Au²⁰⁺ with a weaker or stronger exclusion principle

The gold ion Au²⁰⁺ has 59 electrons and a fixed nucleus, with H = Σᵢ(−½∇ᵢ² − 79/rᵢ) + W (continuum, nonrelativistic, atomic units), where W sums 1/rᵢⱼ over 1711 pairs. Suppose that the electrons were fermions with g spin states: g = 2 is the real case, and g = 59 has the same lowest energy as bosons. Bound the lowest energy E(g) for g = 1, 2, 4, 8, 12 and 59.

Bounds on energies and on their ratios are rounded outwards (lower ones down, upper ones up). Gaps and percentages come from the printed numbers.

Without W, shell n holds gn² particles at −3120.5/n²:

g | shell populations | Σ 1/(2n²) | E(g) ≥
1 | 1, 4, 9, 16, 25, 4 | 23/9 | −15950
2 | 2, 8, 18, 31 | 127/32 | −24769
4 | 4, 16, 36, 3 | 195/32 | −38032
8 | 8, 32, 19 | 163/18 | −56516
12 | 12, 47 | 95/8 | −74112
59 | 59 | 59/2 | −184110

Smearing the 59 electrons to Gaussians of width s lowers their repulsion, and their difference from a screening charge (charges q shaped like exp(−r²/a²)) has a positive Coulomb energy. Dropping that square gives Onsager's inequality W ≥ Σᵢu(rᵢ) − D, with u(r) = maxₛ[Σq erf(r/√(a² + s²))/r − 1/(√(2π)s)] and D = ΣΣqq′/√(π(a² + a′²)). That leaves independent electrons, whose lowest levels we add up. This holds for every g, with g(2l + 1) places in each level of −½∇² − 79/r + u.

For g = 1, (q, a) = (2.2, 0.033), (7.6, 0.099), (17.7, 0.26), (31, 0.63) gives D ≤ 3721.85 and, per electron, the lower bounds 1s −2866.01, 2s −563.80, 2p³ −555.57, 3s −176.60, 3p³ −171.72, 3d⁵ −162.09, 4s −65.03, 4p³ −62.29, 4d⁵ −56.94, 4f⁷ −49.32, 5s −27.53, 5p³ −26.10, 5d⁵ −23.33, 5f⁷ −19.46, 5g⁹ −14.65, 6s −14.48, 6p³ −13.78, so E(1) ≥ −8026.94 − 3721.85 ≥ −11749. Hartree–Fock for 1s 2s 2p³ 3s 3p³ 3d⁵ 4s 4p³ 4d⁵ 4f⁷ 5s 5p³ 5d⁵ 5f⁷ 5g⁹ 6s 6p³ gives E(1) ≤ −11604.

For g = 2, (q, a) = (1.7, 0.019), (6, 0.053), (16.5, 0.14), (34.5, 0.38) gives D ≤ 5900.57 (the unrounded sum of self-energies near 60.7, 271, 776, 1250 and cross terms near 204, 224, 174, 746, 609, 1586) and, per electron, the lower bounds 1s² −2730.86, 2s² −476.23, 2p⁶ −460.27, 3s² −127.25, 3p⁶ −119.42, 3d¹⁰ −104.47, 4s² −41.86, 4p⁶ −38.37, 4d¹⁰ −31.83, 4f¹³ −22.90, so E(2) ≥ −12121.46 − 5900.57 ≥ −18023. Hartree–Fock for [Kr] 4d¹⁰ 4f¹³ gives E(2) ≤ −17714.

For g = 4, (q, a) = (3, 0.015), (12.4, 0.054), (31.4, 0.17), (12.1, 0.34) gives D ≤ 9435.75 and, per electron, the lower bounds 1s⁴ −2530.09, 2s⁴ −368.06, 2p¹² −340.16, 3s⁴ −81.61, 3p¹² −71.04, 3d²⁰ −51.57, 4s³ −29.82, so E(4) ≥ −17974.30 − 9435.75 ≥ −27411. Hartree–Fock for 1s⁴ 2s⁴ 2p¹² 3s⁴ 3p¹² 3d²⁰ 4s³ gives E(4) ≤ −26824.

For g = 8, (q, a) = (3.8, 0.012), (4.8, 0.026), (27.7, 0.071), (22.4, 0.24) gives D ≤ 14031.08 and, per electron, the lower bounds 1s⁸ −2271.92, 2s⁸ −273.05, 2p²⁴ −229.88, 3s⁸ −63.72, 3p¹¹ −52.56, so E(8) ≥ −26964.80 − 14031.08 ≥ −40996. Hartree–Fock for 1s⁸ 2s⁸ 2p²⁴ 3s⁸ 3p¹¹ gives E(8) ≤ −39987.

For g = 12, (q, a) = (3.4, 0.0097), (7.4, 0.02), (30.1, 0.07), (18.1, 0.13) gives D ≤ 19945.63 and, per electron, the lower bounds 1s¹² −2050.58, 2s¹² −187.48, 2p³⁵ −137.68, so E(12) ≥ −31675.52 − 19945.63 ≥ −51622. Hartree–Fock for 1s¹² 2s¹² 2p³⁵ gives E(12) ≤ −50170.

For g = 59, (q, a) = (2.4, 0.006), (17.5, 0.013), (27.6, 0.024), (11.4, 0.043) gives D ≤ 62880.02 (the unrounded sum of self-energies near 383, 9398, 12662, 1206 and cross terms near 3310, 3021, 711, 19968, 5011, 7210) and, per electron, the lower bounds 1s⁵⁹ −893.22, so E(59) ≥ −52699.98 − 62880.02 ≥ −115580. Hartree–Fock for 1s⁵⁹ gives E(59) ≤ −110758. By hand, 59 copies of exp(−ζr) with ζ = 79 − 5 × 58/16 = 60.875 give −59ζ²/2 ≤ −109320.

Each gap, split by evaluating the steps in the determinant, against its exchange and self-interaction energy X (uncertified):

g | gap | gap/upper bound's size | smearing loss | dropped square | the rest | X | gap/X
1 | 145 | 1.2% | 53 | 90 | 2 | 253 | 0.57
2 | 309 | 1.7% | 135 | 170 | 4 | 322 | 0.96
4 | 587 | 2.2% | 261 | 321 | 5 | 408 | 1.4
8 | 1009 | 2.5% | 443 | 558 | 8 | 507 | 2.0
12 | 1452 | 2.9% | 621 | 820 | 11 | 603 | 2.4
59 | 4822 | 4.4% | 1877 | 2904 | 41 | 1070 | 4.5

Thomas–Fermi theory would make E proportional to g^(2/3), which ratios of the bounds can test.

g | (g/2)^(2/3) | E(g)/E(2), certified | that scaling is
1 | 0.630 | 0.643 to 0.664 | too small
4 | 1.587 | 1.488 to 1.548 | too large
8 | 2.520 | 2.218 to 2.315 | too large
12 | 3.302 | 2.783 to 2.915 | too large
59 | 9.547 | 6.145 to 6.525 | too large

So the exclusion principle costs Au²⁰⁺ between 92735 and 97866 hartree.